Certifying the spin gap of an open sawtooth chain of 5 triangles in the Hubbard model

The 11 sites have one orbital each, and the 15 bonds are 1–2–3–4–5–6, 1–7, 2–7, 2–8, 3–8, 3–9, 4–9, 4–10, 5–10, 5–11 and 6–11. The Hamiltonian is H = −t Σ hᵢⱼ + U Σ nᵢ↑nᵢ↓, where hᵢⱼ = Σσ (c†ᵢσ cⱼσ + h.c.) hops along a bond. Here t = 1 and U = 8, so energies are in units of t.

For 11 electrons in this finite lattice model, E(S) is the lowest energy with total spin S. Which spin lies lowest, and by how much?

Bounds are rounded outwards (lower ones down, upper ones up). Gaps and ratios come from the rounded numbers.

The one-electron levels are −3.027, −2.446, −1.631, −0.797, −0.201, 1 (twice), 1.265, 1.370, 1.594 and 1.872, so 11 free electrons leave an open shell, with one in the two orbitals at 1. That level is spanned by |1⟩ − |7⟩ and |6⟩ − |11⟩, which share no site. The odd ring on sites 1, 2 and 7 puts the graph outside Lieb's theorem. The table has the first four of the six possible spins.

S | multiplets | free electrons | E(S) ≤ (Lanczos vector)
1/2 | 104,544 | −15.20 | −3.634
3/2 | 81,675 | −14.00 | −3.485
5/2 | 24,200 | −11.94 | −3.209
7/2 | 2,904 | −8.94 | −2.542

The trial states suggest Δ = E(3/2) − E(1/2) ≈ 0.149, but a positive lower bound on Δ needs a lower bound on E(3/2) above −3.634. We minimize ⟨H⟩ over moments for which ⟨A†B⟩ is a positive semidefinite matrix, and verify the dual solution in interval arithmetic. The sector enters as ⟨A†Z⟩ = 0 for Z = Σnᵢ − 11 and the total Sᶻ − S and S⁺, which annihilate a multiplet's top state. Moments are averaged over the eight permutations of the sites that preserve H. Rung 0 draws A and B from 1, cᵢσ, nᵢ, nᵢ↑nᵢ↓, cᵢ↑cᵢ↓ and the spins Sᵢ, and each later rung adds a family, all together with adjoints, spin-rotated images and i ↔ j.

rung | added | moments | seconds | E(1/2) ≥ | E(3/2) ≥ | Δ ≥ | Δ ≤
0 | – | 273 and 273 | 0.2 | −14.945 | −13.613 | −9.979 | 11.460
1 | nᵢ↓cᵢ↑ on the 11 sites | 389 and 389 | 0.2 | −5.863 | −5.275 | −1.641 | 2.378
2 | Sᶻᵢcⱼ↑ + S⁻ᵢcⱼ↓ on the 15 bonds | 1012 and 1012 | 1.6 | −4.293 | −4.078 | −0.444 | 0.808
3 | Sᶻᵢcₖ↑ + S⁻ᵢcₖ↓ on the 16 pairs i, k two bonds apart | 2162 and 2162 | 9.2 | −4.135 | −3.949 | −0.315 | 0.650
4 | nᵢcⱼ↑ on the 15 bonds | 3472 and 3472 | 38 | −4.085 | −3.891 | −0.257 | 0.600
5 | three-site density matrices, ρ ⪰ 0 on the 21 connected triples | 4322 and 4322 | 65 | −3.896 | −3.798 | −0.164 | 0.411

No rung proves Δ > 0: the last leaves 0.313 between the bounds on E(3/2), which is 2.1 times the expected gap. The differences of each rung's two lower bounds, 0.588, 0.215, 0.186, 0.194 and 0.098 from rung 1 on, are only estimates. At rung 3, a rotation-invariant mixture with only ⟨S²⟩ ≥ 15/4 has 1014 moments and gives E(3/2) ≥ −4.099, a loss of 0.150. Keeping Sᶻ = 3/2 but dropping the condition on S⁺ gives −3.950, a loss of 0.001.

Some uncertified moments at rung 5, beside the symmetry-averaged trial states', are:

moment | S = 1/2, optimum | S = 1/2, trial | S = 3/2, optimum | S = 3/2, trial
⟨Sᶻ₁⟩ | 0.106 | 0.163 | 0.201 | 0.342
⟨Sᶻ₂⟩ | −0.025 | −0.072 | −0.027 | −0.164
⟨Sᶻ₃⟩ | 0.004 | 0.002 | −0.002 | −0.089
⟨Sᶻ₈⟩ | 0.043 | −0.004 | 0.251 | 0.193
⟨Sᶻ₉⟩ | 0.031 | −0.001 | 0.251 | 0.253
⟨h₁₂⟩ | 0.478 | 0.468 | 0.515 | 0.668
⟨h₁₇⟩ | 0.540 | 0.465 | 0.418 | 0.027
⟨h₂₃⟩ | 0.500 | 0.276 | 0.504 | 0.257
⟨h₂₈⟩ | 0.569 | 0.578 | 0.485 | 0.345
⟨h₃₄⟩ | 0.492 | 0.279 | 0.523 | 0.252
⟨h₃₈⟩ | 0.513 | 0.576 | 0.507 | 0.746
⟨h₃₉⟩ | 0.548 | 0.575 | 0.496 | 0.542
electrons per orbital at 1.000 | 0.731 | 0.770 | 0.794 | 1.000
electrons per orbital at 1.265 | 0.621 | 0.542 | 0.692 | 0.519
electrons per orbital at 1.370 | 0.599 | 0.556 | 0.633 | 0.541
electrons per orbital at 1.594 | 0.548 | 0.609 | 0.547 | 0.558
electrons per orbital at 1.872 | 0.493 | 0.676 | 0.468 | 0.596

For other values of U the first rungs give these lower bounds on Δ.

U | E(1/2) ≤ | E(3/2) ≤ | difference | rung 1 | rung 2 | rung 3
−8 | −46.189 | −40.519 | 5.670 | 3.719 | 4.152 | 4.274
−2 | −21.319 | −19.592 | 1.727 | 1.258 | 1.353 | 1.402
1 | −12.627 | −11.611 | 1.016 | 0.803 | 0.938 | 0.964
2 | −10.373 | −9.533 | 0.840 | 0.112 | 0.537 | 0.617
4 | −6.852 | −6.394 | 0.458 | −1.147 | −0.217 | −0.074
16 | −1.857 | −1.786 | 0.071 | −1.101 | −0.208 | −0.147